Testing a local energy with a kink for a quartic-plus-sextic potential on the line

(a) A particle on the line has H = −d²/dx² + V with V = 9x⁶ − x⁴ (ħ²/2m = 1). E₀ is its lowest energy. It is claimed that ξ = exp(|x|/2 − 11x²/10 − |x|³/3) has Hξ/ξ ≥ C = 39/20 for x ≠ 0, and hence that E₀ ≥ C. Check the argument and its conclusion.
(b) As in (a), with ξ = exp(2|x| − 25x²/8 + 7|x|³/8) and C = 25/12.

Bounds are rounded outwards (lower ones down, upper ones up). Gaps and percentages come from the rounded numbers as printed.

(a) The ground state has no node, so work among even states. By symmetry all formulas are written for x > 0.

With W = −ξ′/ξ = x² + 11x/5 − 1/2 and U = V + W′ − W²,
  W′ = 2x + 11/5 and W² = x⁴ + 22x³/5 + 96x²/25 − 11x/5 + 1/4
  U = 9x⁶ − 2x⁴ − 22x³/5 − 96x²/25 + 21x/5 + 39/20
  U − 39/20 = 9x⁶ − 2x⁴ − 22x³/5 − 96x²/25 + 21x/5 = x(x − 3/4)²(9x³ + 27x²/2 + 2944x/225 + 112/15) + 371x⁴/3600 + 133x³/800 ≥ 0
so the premise is right. But W jumps from 1/2 to −1/2 at the origin, which adds −δ(x) to U. The argument proves only H + δ(x) ≥ 39/20.

Take ψ = (1 + 5x²/3)φ with φ = e^(−5x²/2), so that ψ′/φ = −25x³/3 − 5x/3. Averaging over the normalized φ², ⟨xⁿ⁺²⟩/⟨xⁿ⟩ = (n + 1)/10, so ⟨x²⟩ = 1/10, ⟨x⁴⟩ = 3/100, ⟨x⁶⟩ = 3/200, ⟨x⁸⟩ = 21/2000 and ⟨x¹⁰⟩ = 189/20000. Then
  norm = ⟨25x⁴/9 + 10x²/3 + 1⟩ = 1/12 + 1/3 + 1 = 17/12
  kinetic = ⟨625x⁶/9 + 250x⁴/9 + 25x²/9⟩ = 25/24 + 5/6 + 5/18 = 155/72
  potential = ⟨25x¹⁰ + 245x⁸/9 + 17x⁶/3 − x⁴⟩ = 189/800 + 343/1200 + 17/200 − 3/100 = 277/480
and E₀ ≤ (155/72 + 277/480)/(17/12) = 3931/2040 < 1.927. That is less than C, so the conclusion is false.

A valid lower bound. For real W(x), integrating ‖ψ′ + Wψ‖² by parts gives H = A†A + U, with A = d/dx + W and U = V + W′ − W² (W(0) = 0 leaves no boundary term). As A†A ≥ 0, E₀ ≥ inf U, and a number lies under U if the difference can be written with no negative term. With W = bx³ + ax, U = (9 − b²)x⁶ − (2ab + 1)x⁴ + (3b − a²)x² + a, and inf U is largest near a = 1.76 and b = 1.67. For W = 7x³/4 + 7x/4,
  W′ = 21x²/4 + 7/4 and W² = 49x⁶/16 + 49x⁴/8 + 49x²/16
  U = 95x⁶/16 − 57x⁴/8 + 35x²/16 + 7/4
  U − 7/4 = 95x⁶/16 − 57x⁴/8 + 35x²/16 = (95/16)x²(x² − 3/5)² + x²/20 ≥ 0
so E₀ ≥ 7/4 = 1.75.

So 1.750 ≤ E₀ ≤ 1.927, a gap of 9.3% of the zero-point energy (1.90). Numerically (uncertified) E₀ ≈ 1.8990. On the same scale the lower bound misses it by 7.8%, and the upper by 1.5%. C = 1.95 lies above the numerical E₀ by 2.7% of that scale.

(b) With W = −ξ′/ξ = −21x²/8 + 25x/4 − 2 and U = V + W′ − W²,
  W′ = 25/4 − 21x/4 and W² = 441x⁴/64 − 525x³/16 + 793x²/16 − 25x + 4
  U = 9x⁶ − 505x⁴/64 + 525x³/16 − 793x²/16 + 79x/4 + 9/4
  U − 25/12 = (x − 3/4)²(9x⁴ + 9797x³/729 + 575x²/81 + 2908x/81 + 8/27) + 89x⁵/1458 + 1657x⁴/15552 ≥ 0
so the premise is right. But W jumps from 2 to −2 at the origin, which adds −4δ(x) to U. The argument proves only H + 4δ(x) ≥ 25/12.

The state ψ = e^(−ax²/2) has ⟨xⁿ⁺²⟩/⟨xⁿ⟩ = (n + 1)/(2a), and kinetic energy a/2. So ⟨H⟩ = a/2 + 135/(8a³) − 3/(4a²), which has a minimum near a = 3.10, and a = 3 gives E₀ ≤ 3/2 + 5/8 − 1/12 = 49/24 < 2.042. That is less than C, so the conclusion is false.

A valid lower bound. With W = bx³ + ax, U = (9 − b²)x⁶ − (2ab + 1)x⁴ + (3b − a²)x² + a, and inf U is largest near a = 1.76 and b = 1.67. For W = 7x³/4 + 7x/4,
  W′ = 21x²/4 + 7/4 and W² = 49x⁶/16 + 49x⁴/8 + 49x²/16
  U = 95x⁶/16 − 57x⁴/8 + 35x²/16 + 7/4
  U − 7/4 = 95x⁶/16 − 57x⁴/8 + 35x²/16 = (95/16)x²(x² − 3/5)² + x²/20 ≥ 0
so E₀ ≥ 7/4 = 1.75.

So 1.750 ≤ E₀ ≤ 2.042, a gap of 15% of the zero-point energy (1.90). Numerically (uncertified) E₀ ≈ 1.8990. On the same scale the lower bound misses it by 7.8%, and the upper by 7.5%. C ≈ 2.0833 lies above the numerical E₀ by 9.7% of that scale.